Bose–Bose mixture on the anisotropic triangular lattice at filling 1/2 + 1/2

Each site of the infinite anisotropic triangular lattice (parallel chains, joined by zigzag bonds) holds any number of bosons a and b, with n = n_a + n_b. A site has 2 chain bonds and 4 zigzag bonds.
H = −Σ_chain K_ij − ¼ Σ_zigzag K_ij + Σ u_i, with K_ij = a_i†a_j + b_i†b_j + h.c. and u = 3n_a(n_a − 1) + 3n_b(n_b − 1) − 3n_a n_b.
Bound e, the lowest energy per site at mean density ⟨n_a⟩ = 1/2 and ⟨n_b⟩ = 1/2.

Bounds and percentage ranges are rounded outwards (lower ends down, upper ends up). Gaps and other percentages come from the printed numbers.

Anderson's bound writes H as a sum of overlapping cluster Hamiltonians h, each at least its lowest level. A chemical potential handles the density: replacing u by v = u + 3n shifts e by 3. Each h conserves N = Σ n, so small N can be diagonalized (levels at or near the minimum are rounded down, to certified floors). For the tail of large N, h is bounded by a sum of one-site floors, since ±K_ij ≤ n_i + n_j, and minimizing over the composition gives u ≥ ¾n² − 3n.
A chain bond has h = −K₁₂ + (1/3)(v₁ + v₂). On |a, b⟩, |ab, 0⟩ (symmetrized) it is [2, −2; −2, 1]. For N = 0…7 the lowest levels, with their (N_a, N_b), are 0, 0 (1, 0), −0.5616 (1, 1), −0.29 (2, 1), −0.524 (2, 2), 0.233 (3, 2), 0.485 (3, 3), 1.7 (4, 3). For whole n the floor is 0.25n² − n ≥ n − 4 on each end, so h ≥ N − 8, which is at least 0 from N = 8 on.
A zigzag bond has 1/4 times the h of a chain bond.
So e ≥ −3 − 0.5616 + 2 × (−0.1404) ≥ −3.843.

Trial states bound e from above. The best Gutzwiller product of one-site states that was found has probabilities P(0), P(1), … ≈ 0.354, 0.355, 0.236, 0.049, 0.006, <0.001, … with |⟨a⟩| = 0.65 and |⟨b⟩| = 0.65. From its unrounded amplitudes, on-site energy −0.484 and hopping −2.567 give e ≤ −3.051. Products of clusters of 2 sites, holding 1/2 of the chain bonds, give −3.079.

In the table, a cluster's bonds first have equal weights within a class, each with its share of its ends. Then each u, n_a, n_b and bond gets its own weight. The chemical potential is optimized for every entry. Sectors up to the listed N are certified one by one, on symmetric states, which hold the lowest level by Perron–Frobenius. Gaps from the reweighted bounds to −3.079 are relative to T = 2.57, the size of the hopping energy in the cluster product.
clusters | sites | N ≤ | states in the largest sector | e ≥ (equal) | e ≥ (reweighted) | gap | seconds
bonds | 2, 2 | 18 | 50 | −3.843 | −3.843 | 30% | 2
pairs of adjacent bonds of one class | 3, 3 | 13 | 512 | −3.511 | −3.503 | 16% | 6
triangles | 3 | 13 | 512 | −3.524 | −3.515 | 17% | 3

Once averaged over the lattice's symmetries, a state has the same ⟨n⟩, ⟨u⟩ and ⟨K⟩ throughout each class, and reweighting exploits that. The optimum of the equally weighted pairs of adjacent bonds of one class has these uncertified averages:
part | averages | its best share of the class's u or K
α: 1 site of degree 2 | ⟨n⟩ = 1.04, ⟨u⟩ = −0.72 | 0.42
β: 2 sites of degree 1 | ⟨n⟩ = 1.01, ⟨u⟩ = −0.81 | 0.25
2 chain bonds α–β | ⟨K⟩ = 1.88 | 1.00
γ: 1 site of degree 2 | ⟨n⟩ = 0.98, ⟨u⟩ = −0.70 | 0.21
δ: 2 sites of degree 1 | ⟨n⟩ = 0.93, ⟨u⟩ = −0.75 | 0.12
2 zigzag bonds γ–δ | ⟨K⟩ = 1.77 | 1.00
After reweighting, ⟨u⟩ = −0.74 on sites, ⟨K⟩ = 1.84 on chain bonds and ⟨K⟩ = 1.84 on zigzag bonds. Leaving the weights of n or of u unoptimized gives −3.510 or −3.511. With all weights free, also making equivalent sites agree on every P(n) up to n = 4 gives −3.498. Thus −3.498 ≤ e ≤ −3.079, and the Gutzwiller bound is too high by 1.0% to 18% of T.

With the hopping scaled by s, using reweighted pairs of adjacent bonds of one class:
s | e ≥ | Gutzwiller e ≤
1/4 | −1.695 | −1.511
1/2 | −2.199 | −1.878
3/4 | −2.826 | −2.430
5/4 | −4.202 | −3.707
3/2 | −4.916 | −4.386
2 | −6.365 | −5.782
As e is concave in s, the true hopping energy at s = 1 is at least (−6.365 + 3.079)/1 = −3.286 and at most (−3.079 + 1.695)/0.75 < −1.845.